Which occupied and virtual blocks of T1 and T2 matter: one N≡S bond and one lone pair of NS⁺ at 1.40 Å

NS⁺, with its nuclei 1.40 Å apart along z. We keep 8 electrons in 7 localized RHF/cc-pVDZ orbitals, and freeze the other 14. Filled in the mean field: 1 = σ(N–S), 2 = sp(N), 3 = πx(N–S), 4 = πy(N–S). Empty: 5 = πx*(N–S), 6 = πy*(N–S), 7 = σ*(N–S).

H = Σ h_pq E_pq + ½ Σ (pq|rs)(E_pq E_rs − δ_qr E_ps), where E_pq = a_p†a_q + b_p†b_q, and a and b annihilate up and down electrons. Our bounds are for this finite model, defined by these rounded integrals, with h_pq = h_qp, (pq|rs) = (qp|rs) = (rs|pq) and all others zero. Repulsion integrals under 10 were replaced by their mean field. All energies are in millihartree.
h11 = −5453, h22 = −4547, h33 = −4100, h44 = −4100, h55 = −3866, h66 = −3866, h77 = −3622, h12 = −179, h17 = −519, h27 = −63, h35 = −616, h46 = −616
(11|11) = 835, (11|22) = 511, (11|33) = 554, (11|44) = 554, (11|55) = 523, (11|66) = 523, (11|77) = 622, (22|22) = 797, (22|33) = 444, (22|44) = 444, (22|55) = 511, (22|66) = 511, (22|77) = 452, (33|33) = 483, (33|44) = 442, (33|55) = 470, (33|66) = 435, (33|77) = 474, (44|44) = 483, (44|55) = 435, (44|66) = 470, (44|77) = 474, (55|55) = 495, (55|66) = 454, (55|77) = 469, (66|66) = 495, (66|77) = 469, (77|77) = 537
(12|12) = 12, (13|13) = 70, (14|14) = 70, (15|15) = 25, (16|16) = 25, (17|17) = 129, (23|23) = 35, (24|24) = 35, (25|25) = 67, (26|26) = 67, (27|27) = 27, (34|34) = 20, (35|35) = 142, (36|36) = 14, (37|37) = 31, (45|45) = 14, (46|46) = 142, (47|47) = 31, (56|56) = 20, (57|57) = 32, (67|67) = 32
(11|17) = 110, (11|27) = 36, (11|35) = 92, (11|46) = 92, (22|12) = 14, (22|17) = 131, (22|27) = −60, (22|35) = 191, (22|46) = 191, (33|17) = 37, (33|27) = 23, (33|35) = 41, (33|46) = 40, (44|17) = 37, (44|27) = 23, (44|35) = 40, (44|46) = 41, (55|12) = 10, (55|17) = 67, (55|35) = 76, (55|46) = 68, (66|12) = 10, (66|17) = 67, (66|35) = 68, (66|46) = 76, (77|17) = 62, (77|27) = 24, (77|35) = 43, (77|46) = 43
(12|17) = 19, (12|35) = 22, (12|46) = 22, (13|15) = 22, (13|23) = 21, (13|25) = 35, (13|57) = 41, (14|16) = 22, (14|24) = 21, (14|26) = 35, (14|67) = 41, (15|23) = 19, (15|25) = 23, (15|37) = 21, (15|57) = 15, (16|24) = 19, (16|26) = 23, (16|47) = 21, (16|67) = 15, (17|27) = −14, (17|35) = 102, (17|46) = 102, (23|25) = 47, (23|37) = 10, (23|57) = 11, (24|26) = 47, (24|47) = 10, (24|67) = 11, (25|57) = 21, (26|67) = 21, (27|35) = −20, (27|46) = −20, (34|56) = 18, (35|46) = 114, (36|45) = 14

We want the energy E of the lowest singlet to within 3, using only some blocks of the three-index conditions. A block takes each factor from one class of the mean field's orbitals: occupied (o), {1,2,3,4}; virtual (v), {5,6,7}. The variational 2-RDM (two-electron reduced density matrix) lower bound, or bootstrap, is a semidefinite program. Its unknowns are the one- and two-body moments (expectation values), and it minimizes ⟨H⟩ under conditions that the true state meets. The moments that it finds, the minimizer, need not be those of any state. They can be taken real, and averaged over spin rotations and the changes of orbitals' signs that leave H unchanged. We start with the sum rules ⟨N⟩ = 8, ⟨E_pq N⟩ = 8⟨E_pq⟩ and ⟨S²⟩ = 0, and with ⟨O†O⟩ ≥ 0 for every O that removes two electrons (the P condition), adds two (Q) or moves one (G). At each step we try further conditions, shortlist them, and from that list keep the cheapest that meets the target, or else the cheapest that gains at least three quarters as much as the best. A new block can be a matrix of its own, or share one with other blocks, which adds the entries between them. If it joins the last matrix that we kept, we count only the rise in cost.

For orbital 1, say, α1 = a1†a1, β1 = b1†b1, α1′ = 1 − α1, n1 = E11, m1 = 2 − n1, S1 is its spin, and d1 projects on double occupation. A configuration lists the number of electrons in each orbital. The upper bound comes from a truncated configuration-interaction (CI) trial state, here multireference CISD (up to two electrons moved from 2222000 or 2211110), at −22611.02. Its main configurations, with their weights rounded down, are 2222000 90.9%, 2211110 2.5%, 2202200 1.9%, 2220020 1.9%, 1212101 0.51%, 1221011 0.51%. We build several such states with the help of full CI, which is affordable here, and pick one with a small error. Full CI also guides the search, by showing how much is left to gain. Numbers are computed in floating point unless they are called proved. Proved bounds are rounded outwards. Unproved energies and gains can be off by 1 in their last digit, as we round them so that they add up. Working uses the printed numbers, an expectation value given without working uses the unrounded moments, and a 0 may be a small number rounded.

Step 1. P, Q and G give −22622.32, which leaves a gap of 11.30. We show a few of the moments, rounded, in units of 10⁻⁴. We mostly pick ones that differ a lot from the trial state's, or that a test below depends on.
moment | meaning | trial state | minimizer
m2 | holes in sp(N) | 146 | 287
m2m3 | holes in sp(N) times holes in πx(N–S) | 15 | 224
m2m4 | holes in sp(N) times holes in πy(N–S) | 15 | 224
m2n5 | holes in sp(N) times electrons in πx*(N–S) | 142 | 451
m2n6 | holes in sp(N) times electrons in πy*(N–S) | 142 | 451
E53² | a pair from πx(N–S) to πx*(N–S) | −2850 | −3162
E53E64 | electrons from πx(N–S) to πx*(N–S) and from πy(N–S) to πy*(N–S) | −2957 | −3270
Against the trial state, the minimizer changes the terms of H that move no electrons by +19.1. Among the others, it saves most on moving two electrons from πx(N–S) and πy(N–S) to πx*(N–S) and πy*(N–S) (−7.9), then a pair from πx(N–S) to πx*(N–S) (−4.4), then a pair from πy(N–S) to πy*(N–S) (−4.4).
With K = n5 + n6 + n7 electrons excited, ⟨K(K − 1)⟩/⟨K⟩ would be 1 for double excitations alone. It is 1.15 in the trial state and 1.56 in the minimizer, whose excitations come in larger bunches.

To find the numbered tests, we scan thousands of simple three-index inequalities at the minimizer, and pick a few that it breaks, favouring short ones with a large estimated gain.

Erdahl's T1 condition is ⟨O†O + OO†⟩ ≥ 0 for any sum O of products of three annihilators. The three-body terms cancel.
(1) This tests the amplitude for moving two electrons from πx(N–S) and πy(N–S) to πx*(N–S) and πy*(N–S) with the T1 operators u = a2a5a6, v = a1a5a6 and w = a2a3a4, writing (u,v) for ⟨u†v + vu†⟩.
(u,u) = ⟨α2α5α6 + α2′α5′α6′⟩ = ⟨½ m2 − ¼ m2n5 − ¼ m2n6 + ¼ n5n6 + ⅓ S2·S5 + ⅓ S2·S6 + ⅓ S5·S6⟩ = ½(287) − ¼(451) − ¼(451) + ¼(598) + ⅓(−6) + ⅓(−6) + ⅓(−176) ≈ 4.8
(v,v) = ⟨α1α5α6 + α1′α5′α6′⟩ = ⟨½ m1 − ¼ m1n5 − ¼ m1n6 + ¼ n5n6 + ⅓ S1·S5 + ⅓ S1·S6 + ⅓ S5·S6⟩ = ½(194) − ¼(128) − ¼(128) + ¼(598) + ⅓(21) + ⅓(21) + ⅓(−176) ≈ 138
(w,w) = ⟨α2α3α4 + α2′α3′α4′⟩ = ⟨1 − ½ m2 − ½ m3 − ½ m4 + ¼ m2m3 + ¼ m2m4 + ¼ m3m4 + ⅓ S2·S3 + ⅓ S2·S4 + ⅓ S3·S4⟩ = 10000 − ½(287) − ½(930) − ½(930) + ¼(224) + ¼(224) + ¼(386) + ⅓(−17) + ⅓(−17) + ⅓(−188) = 9061
(u,v) = ⟨−a2†a1 + a2†a1α5 + a2†a1α6⟩ = ⟨−½ E21 + ⅙ E21n5 + ⅙ E21n6 − ⅙ E51E25 − ⅙ E61E26⟩ = −½(51) + ⅙(−16) + ⅙(−16) − ⅙(5) − ⅙(5) = −32.5
(u,w) = ⟨a5†a6†a4a3⟩ = ⟨⅙ E53E64 − ⅙ E63E54⟩ = ⅙(−3270) − ⅙(32) ≈ −550
(v,w) = 0
For O = 16u + 3v + w, (O,O) = 256(4.8) + 9(138) + 9061 + 96(−32.5) + 32(−550) + 6(0) ≈ −9188, which is impossible. The trial state gives 6599.

T2 is like T1, but for products of a creator followed by two annihilators.
(2) This tests the amplitude for moving a pair from sp(N) to πx(N–S) with the T2 operators u = E36a2, v = E23a6 and w = E26a3.
(u,u) = ⟨m2 − ½ m2m3 − ½ m2n6 + ½ m3n6 − 2 S3·S6⟩ = 287 − ½(224) − ½(451) + ½(435) − 2(107) = −47, which is already impossible
(v,v) = ⟨m3 − ½ m2m3 + ½ m2n6 − ½ m3n6 − 2 S2·S3⟩ = 930 − ½(224) + ½(451) − ½(435) − 2(−17) = 860
(w,w) = ⟨m3 − ½ m2m3 + ½ m2n6 − ½ m3n6 − 2 S2·S6⟩ = 930 − ½(224) + ½(451) − ½(435) − 2(−6) = 838
(u,v) = ⟨−½ E32²⟩ = −½(238) = −119
(u,w) = ⟨−½ E32²⟩ = −½(238) = −119
(v,w) = ⟨−½ m3 + ¼ m2m3 − ¼ m2n6 + ¼ m3n6 + S2·S3 + S2·S6 − S3·S6⟩ = −½(930) + ¼(224) − ¼(451) + ¼(435) + (−17) + (−6) − 107 = −543
For O = 3u + v + w, (O,O) = 9(−47) + 860 + 838 + 6(−119) + 6(−119) + 2(−543) = −1239, which is impossible. The trial state gives 706.

A condition's cost is its number of Lagrange multipliers: one for an equation or inequality, and r(r + 1)/2 for each spin block with r rows, which makes 3724 for P, Q and G. Its least eigenvalue is that of its matrix at the current minimizer, in the moments' units, with a row for each distinct product of operators. Its gain is the rise in the bound when we add it and solve again.
condition | cost | least eigenvalue | gain
T1 on ooo | 220 | 9010 | 0.00
T1 on oov | 1347 | −39 | 1.04
T1 on ovv | 744 | −5.4 | 0.03
T1 on vvv | 37 | 9010 | 0.00
T2 on o†oo | 2380 | −33 | 0.25
T2 on o†ov | 5832 | −71 | 2.11
T2 on o†vv | 744 | 8963 | 0.00
T2 on v†oo | 1347 | 8954 | 0.00
T2 on v†ov | 3294 | −54 | 0.93
T2 on v†vv | 423 | 11 | 0.00
We keep T2 on o†ov, and the gap falls to 9.19.

Step 2.
moment | meaning | trial state | minimizer
n5 | electrons in πx*(N–S) | 847 | 1026
n6 | electrons in πy*(N–S) | 847 | 1026
m1n7 | holes in σ(N–S) times electrons in σ*(N–S) | 191 | 269
n5n7 | electrons in πx*(N–S) times electrons in σ*(N–S) | 83 | 199
E53E64 | electrons from πx(N–S) to πx*(N–S) and from πy(N–S) to πy*(N–S) | −2957 | −3305
⟨K(K − 1)⟩/⟨K⟩ is 1.34, against 1.15 in the trial state.

(3) This tests the amplitude for moving an electron from σ(N–S) to sp(N) with the T2 operators u = b5†a1a7, v = b5†a2a7 and w = b7†a1a5.
(u,u) = ⟨α1β5′α7 + α1′β5α7′⟩ = ⟨½ n7 + ¼ m1n5 − ¼ m1n7 − ¼ n5n7 + ⅓ S1·S5 + ⅓ S1·S7 + ⅓ S5·S7⟩ = 0
(v,v) = ⟨α2β5′α7 + α2′β5α7′⟩ = ⟨½ n7 + ¼ m2n5 − ¼ m2n7 − ¼ n5n7 + ⅓ S2·S5 + ⅓ S2·S7 + ⅓ S5·S7⟩ = 98
(w,w) = ⟨α1α5β7′ + α1′α5′β7⟩ = ⟨½ n5 − ¼ m1n5 + ¼ m1n7 − ¼ n5n7 + ⅓ S1·S5 + ⅓ S1·S7 + ⅓ S5·S7⟩ = 475
(u,v) = ⟨−a2†a1β5 + a2†a1α7⟩ = ⟨−⅓ E21n5 + ⅙ E21n7 − ⅙ E51E25 − ⅙ E71E27⟩ = 30
(u,w) = ⟨−a7†b7†b5a5⟩ = ⟨−½ E75²⟩ = −52
(v,w) = 0
For O = 8u − 2v + w, (O,O) = 64(0) + 4(98) + 475 − 32(30) + 16(−52) − 4(0) = −925, which is impossible. The trial state gives 747.

From here on we list a block on its own only if its least eigenvalue is negative, and among the six lowest for single blocks. We try only a few shared matrices: up to five that add a block to the last matrix that we kept and, from step 3, up to two that pair new blocks of the other type, T1 or T2. Where there are more to choose from, we compare their least eigenvalues, and favour low ones. We solve with 14 conditions, and list 9.
condition | cost | least eigenvalue | gain
T1 on oov | 1347 | −11 | 0.15
T1 on ovv | 744 | −7.1 | 0.04
T2 on o†oo | 2380 | −7.6 | 0.03
T2 on v†ov | 3294 | −14 | 0.13
T2 on o†ov and o†oo in one matrix | 9676 | −24 | 1.24
T2 on o†ov and o†vv in one matrix | 4776 | −0.76 | 0.08
T2 on o†ov and v†oo in one matrix | 6819 | −37 | 1.37
T2 on o†ov and v†ov in one matrix | 11934 | −30 | 1.19
T2 on o†ov and v†vv in one matrix | 3447 | −15 | 0.41
The last addition has cut the gain of T1 on oov from 1.04 to 0.15. We keep T2 on o†ov and v†oo in one matrix, and the gap falls to 7.82.

Step 3.
moment | meaning | trial state | minimizer
n5 | electrons in πx*(N–S) | 847 | 1006
n6 | electrons in πy*(N–S) | 847 | 1006
m1n7 | holes in σ(N–S) times electrons in σ*(N–S) | 191 | 259
E75² | a pair from πx*(N–S) to σ*(N–S) | 72 | 108
E53E64 | electrons from πx(N–S) to πx*(N–S) and from πy(N–S) to πy*(N–S) | −2957 | −3253

(4) This tests the amplitude for moving a pair from πx*(N–S) to σ*(N–S) with the T1 operators u = a1a7b7, v = a1a5b5 and w = a1a6b6.
(u,u) = ⟨α1α7β7 + α1′α7′β7′⟩ = ⟨½ m1 + d7 − ½ m1n7⟩ = ½(180) + 46 − ½(259) = 6.5
(v,v) = ⟨α1α5β5 + α1′α5′β5′⟩ = ⟨½ m1 + d5 − ½ m1n5⟩ = ½(180) + 295 − ½(88) = 341
(w,w) = ⟨α1α6β6 + α1′α6′β6′⟩ = ⟨½ m1 + d6 − ½ m1n6⟩ = ½(180) + 295 − ½(88) = 341
(u,v) = ⟨a7†b7†b5a5⟩ = ⟨½ E75²⟩ = ½(108) = 54
(u,w) = ⟨a7†b7†b6a6⟩ = ⟨½ E76²⟩ = ½(108) = 54
(v,w) = ⟨a6†b6†b5a5⟩ = ⟨½ E65²⟩ = ½(132) = 66
For O = 8u − v − w, (O,O) = 64(6.5) + 341 + 341 − 16(54) − 16(54) + 2(66) = −498, which is impossible. The trial state gives 227.

We solve with 14 conditions, and list 9.
condition | cost | least eigenvalue | gain
T1 on oov | 1347 | −6.1 | 0.04
T1 on ovv | 744 | −8.8 | 0.07
T2 on v†ov | 3294 | −8.4 | 0.06
T2 on o†ov, v†oo and o†oo in one matrix | 13180 | −19 | 1.15
T2 on o†ov, v†oo and o†vv in one matrix | 6720 | −0.82 | 0.05
T2 on o†ov, v†oo and v†ov in one matrix | 16038 | −25 | 0.83
T2 on o†ov, v†oo and v†vv in one matrix | 4905 | −18 | 1.11
T1 on oov and ovv in one matrix | 4035 | −21 | 0.23
T1 on ooo and ovv in one matrix | 1732 | −14 | 0.24
We keep T2 on o†ov, v†oo and v†vv in one matrix, and the gap falls to 6.71.

Step 4.
moment | meaning | trial state | minimizer
m2 | holes in sp(N) | 146 | 233
n5 | electrons in πx*(N–S) | 847 | 986
n6 | electrons in πy*(N–S) | 847 | 986
E53² | a pair from πx(N–S) to πx*(N–S) | −2850 | −3046
E53E64 | electrons from πx(N–S) to πx*(N–S) and from πy(N–S) to πy*(N–S) | −2957 | −3104
Against the trial state, the minimizer changes the terms of H that move no electrons by +13.5. Among the others, it saves most on moving two electrons from πx(N–S) and πy(N–S) to πx*(N–S) and πy*(N–S) (−3.3), then a pair from πx(N–S) to πx*(N–S) (−2.8), then a pair from πy(N–S) to πy*(N–S) (−2.8).

We solve with 12 conditions, and list 5.
condition | cost | least eigenvalue | gain
T2 on o†ov, v†oo, v†vv and o†oo in one matrix | 15124 | −19 | 1.97
T2 on o†ov, v†oo, v†vv and o†vv in one matrix | 7800 | −1.2 | 0.13
T2 on o†ov, v†oo, v†vv and v†ov in one matrix | 18306 | −52 | 1.00
T1 on oov and ovv in one matrix | 4035 | −20 | 0.06
T1 on ooo and ovv in one matrix | 1732 | −0.83 | 0.01
We keep T2 on o†ov, v†oo, v†vv and o†oo in one matrix, and the gap falls to 4.74.

Step 5.
moment | meaning | trial state | minimizer
n5 | electrons in πx*(N–S) | 847 | 946
n6 | electrons in πy*(N–S) | 847 | 946
m4n6 | holes in πy(N–S) times electrons in πy*(N–S) | 1229 | 1373
E53² | a pair from πx(N–S) to πx*(N–S) | −2850 | −3018
E53n6 | an electron from πx(N–S) to πx*(N–S), times electrons in πy*(N–S) | −42 | 31

(5) This tests the amplitude for moving an electron from πx(N–S) to πx*(N–S) with the T2 operators u = b3†a4a6, v = b5†a4a6 and w = b6†a4a5.
(u,u) = ⟨β3′α4α6 + β3α4′α6′⟩ = ⟨½ m4 − ¼ m3m4 + ¼ m3n6 − ¼ m4n6 + ⅓ S3·S4 + ⅓ S3·S6 + ⅓ S4·S6⟩ = 18
(v,v) = ⟨α4β5′α6 + α4′β5α6′⟩ = ⟨½ n6 + ¼ m4n5 − ¼ m4n6 − ¼ n5n6 + ⅓ S4·S5 + ⅓ S4·S6 + ⅓ S5·S6⟩ = 43
(w,w) = ⟨α4α5β6′ + α4′α5′β6⟩ = ⟨½ n5 − ¼ m4n5 + ¼ m4n6 − ¼ n5n6 + ⅓ S4·S5 + ⅓ S4·S6 + ⅓ S5·S6⟩ = 531
(u,v) = ⟨b5†b3α4′ − b5†b3α6⟩ = ⟨⅓ E53m4 − ⅓ E53n6 − ⅙ E54E43 − ⅙ E63E56⟩ = −31
(u,w) = ⟨−a6†b6†b3a5⟩ = ⟨−½ E63E65⟩ = −23
(v,w) = ⟨−a6†b6†b5a5⟩ = ⟨−½ E65²⟩ = −76
For O = 7u + 6v + w, (O,O) = 49(18) + 36(43) + 531 + 84(−31) + 14(−23) + 12(−76) = −877, which is impossible. The trial state gives 1201.

We solve with 10 conditions, and list 5.
condition | cost | least eigenvalue | gain
T1 on ovv | 744 | −0.93 | 0.01
T2 on o†ov, v†oo, v†vv, o†oo and o†vv in one matrix | 10392 | −1.6 | 0.15
T2 on o†ov, v†oo, v†vv, o†oo and v†ov in one matrix | 23778 | −67 | 1.45
T1 on oov and ovv in one matrix | 4035 | −32 | 0.11
T1 on ooo and ovv in one matrix | 1732 | −1.9 | 0.04
We keep T2 on o†ov, v†oo, v†vv, o†oo and v†ov in one matrix, and the gap falls to 3.29.

Step 6.
moment | meaning | trial state | minimizer
m3 | holes in πx(N–S) | 789 | 851
n5 | electrons in πx*(N–S) | 847 | 921
n6 | electrons in πy*(N–S) | 847 | 921
E53² | a pair from πx(N–S) to πx*(N–S) | −2850 | −3009
E64² | a pair from πy(N–S) to πy*(N–S) | −2850 | −3009

We solve with 8 conditions, and list 3.
condition | cost | least eigenvalue | gain
T2 on o†ov, v†oo, v†vv, o†oo, v†ov and o†vv in one matrix | 13416 | −1.1 | 0.40
T1 on ooo and ovv in one matrix | 1732 | −0.30 | 0.00
T1 on oov and ovv in one matrix | 4035 | 0.48 | 0.00
We keep T2 on o†ov, v†oo, v†vv, o†oo, v†ov and o†vv in one matrix, and the gap falls to 2.89.

T2′ extends T2 by letting each of its two squares add its own single annihilators, on any of the same orbitals, to O.
These six additions cost 69874, and meet the target. For comparison, P, Q and G would leave 7.71 with all of T1 at a cost of 6958, or 2.89 with all of T2′ at a cost of 74781.

For the conditions that we kept, the Lagrange multipliers write H as a constant plus terms with nonnegative expectation values (a sum-of-squares certificate, too long to print). Rounding them and the trial state, checking in exact arithmetic and rounding the result outwards proves −22613.91 ≤ E ≤ −22611.01.
Evaluating the certificate in the trial state shows where the remaining gap is, rounded so as to add up: 0.19 in Q, 0.47 in G and 2.23 in T2 on o†ov, v†oo, v†vv, o†oo, v†ov and o†vv in one matrix. The other condition has under 0.01. Full CI gives −22612.78, so 1.76 of the gap is the trial state's own error.